Bazley's projection for a perturbed oscillator on the line

(a) A particle on the line has H = −d²/dx² + V with V = V₀ + P, V₀ = x²/4 and P = 6/(x² + 2)² (ħ²/2m = 1). E₀ is its lowest energy. Bound E₀ from below using only matrix elements of 1/P.
(b) E₀ is its lowest energy among odd states. The rest is as in (a).

Bounds are rounded outwards (lower ones down, upper ones up). Gaps and percentages come from the rounded numbers as printed.

(a) The ground state has no node, so work among even states. By symmetry all formulas are written for x > 0.

With V₀ alone the levels are eₙ = (1/2)(4n + 1), so E₀ ≥ 1/2. As P > 0, Cauchy–Schwarz gives P ≥ Σ|φᵢ⟩(M⁻¹)ᵢⱼ⟨φⱼ| over the first few eigenfunctions, with Mᵢⱼ = (φᵢ, φⱼ/P). This leaves all other levels unmoved. Here 1/P = x⁴/6 + 2x²/3 + 2/3. In units of ‖φ₀‖², integrals are averages over e^(−x²/2), with ⟨xⁿ⁺²⟩/⟨xⁿ⟩ = n + 1.

Start with φ₀ = e^(−x²/4):
  M₀₀ = ⟨2/3 + 2x²/3 + x⁴/6⟩ = 2/3 + 2/3 + 1/2 = 11/6
The lowest level moves to 1/2 + 6/11 = 23/22, which is under e₁ = 5/2 and so bounds E₀.

Add φ₁ = (1 − x²)e^(−x²/4), of energy 5/2 and squared norm 2:
  M₀₁ = ⟨2/3 − x⁴/2 − x⁶/6⟩ = 2/3 − 3/2 − 5/2 = −10/3
  M₁₁ = ⟨2/3 − 2x²/3 − x⁴/2 + x⁶/3 + x⁸/6⟩ = 2/3 − 2/3 − 3/2 + 5 + 35/2 = 21
On this span the operator is diag(e) + M⁻¹diag(‖φ‖²) = [[1249/986, 120/493], [60/493, 2597/986]]. Its characteristic equation 1972E² − 7692E + 6521 = 0 has no root below 1.245, which is under e₂ = 9/2 and so bounds E₀.

Upper bound. Take ψ = (2 + x²)φ with φ = e^(−x²/3), where the prefactor cancels the denominator of P. Averaging over the normalized φ², ⟨xⁿ⁺²⟩/⟨xⁿ⟩ = 3(n + 1)/4, so ⟨x²⟩ = 3/4, ⟨x⁴⟩ = 27/16 and ⟨x⁶⟩ = 405/64. Then
  norm = ⟨x⁴ + 4x² + 4⟩ = 27/16 + 3 + 4 = 139/16
  kinetic = ⟨4x⁶/9 − 8x⁴/9 + 4x²/9⟩ = 45/16 − 3/2 + 1/3 = 79/48
  potential = ⟨x⁶/4 + x⁴ + x² + 6⟩ = 405/256 + 27/16 + 3/4 + 6 = 2565/256
and E₀ ≤ (79/48 + 2565/256)/(139/16) = 8959/6672 < 1.343.

So 1.245 ≤ E₀ ≤ 1.343, a gap of 12% of the shift that P causes (0.836). Numerically (uncertified) E₀ ≈ 1.3362. On the same scale the lower bounds 0.500, 1.045 and 1.245 miss it by 100%, 35% and 11%, and the upper by 0.81%.

(b) Writing ψ = xf(|x|) makes f a radial function in 3 dimensions, with ∇²f = f″ + 2f′/x and weight x². Below, x stands for |x|.

With V₀ alone the levels are eₙ = (1/2)(4n + 3), so E₀ ≥ 3/2. Here 1/P = x⁴/6 + 2x²/3 + 2/3. In units of ‖φ₀‖², integrals are averages over e^(−x²/2), with ⟨xⁿ⁺²⟩/⟨xⁿ⟩ = n + 3.

Start with φ₀ = e^(−x²/4):
  M₀₀ = ⟨2/3 + 2x²/3 + x⁴/6⟩ = 2/3 + 2 + 5/2 = 31/6
The lowest level moves to 3/2 + 6/31 = 105/62, which is under e₁ = 7/2 and so bounds E₀.

Add φ₁ = (1 − x²/3)e^(−x²/4), of energy 7/2 and squared norm 2/3:
  M₀₁ = ⟨2/3 + 4x²/9 − x⁴/18 − x⁶/18⟩ = 2/3 + 4/3 − 5/6 − 35/6 = −14/3
  M₁₁ = ⟨2/3 + 2x²/9 − 11x⁴/54 − x⁶/27 + x⁸/54⟩ = 2/3 + 2/3 − 55/18 − 35/9 + 35/2 = 107/9
On this span the operator is diag(e) + M⁻¹diag(‖φ‖²) = [[7707/4282, 168/2141], [252/2141, 15359/4282]]. Its characteristic equation 8564E² − 46132E + 55209 = 0 has no root below 1.794, which is under e₂ = 11/2 and so bounds E₀.

Upper bound. Take f = (2 + x²)φ with φ = e^(−3x²/8), where the prefactor cancels the denominator of P. Averaging over the normalized φ², ⟨xⁿ⁺²⟩/⟨xⁿ⟩ = 2(n + 3)/3, so ⟨x²⟩ = 2, ⟨x⁴⟩ = 20/3 and ⟨x⁶⟩ = 280/9. Then
  norm = ⟨x⁴ + 4x² + 4⟩ = 20/3 + 8 + 4 = 56/3
  kinetic = ⟨9x⁶/16 − 3x⁴/4 + x²/4⟩ = 35/2 − 5 + 1/2 = 13
  potential = ⟨x⁶/4 + x⁴ + x² + 6⟩ = 70/9 + 20/3 + 2 + 6 = 202/9
and E₀ ≤ (13 + 202/9)/(56/3) = 319/168 < 1.899.

So 1.794 ≤ E₀ ≤ 1.899, a gap of 28% of the shift that P causes (0.374). Numerically (uncertified) E₀ ≈ 1.8737. On the same scale the lower bounds 1.500, 1.693 and 1.794 miss it by 100%, 48% and 21%, and the upper by 6.8%.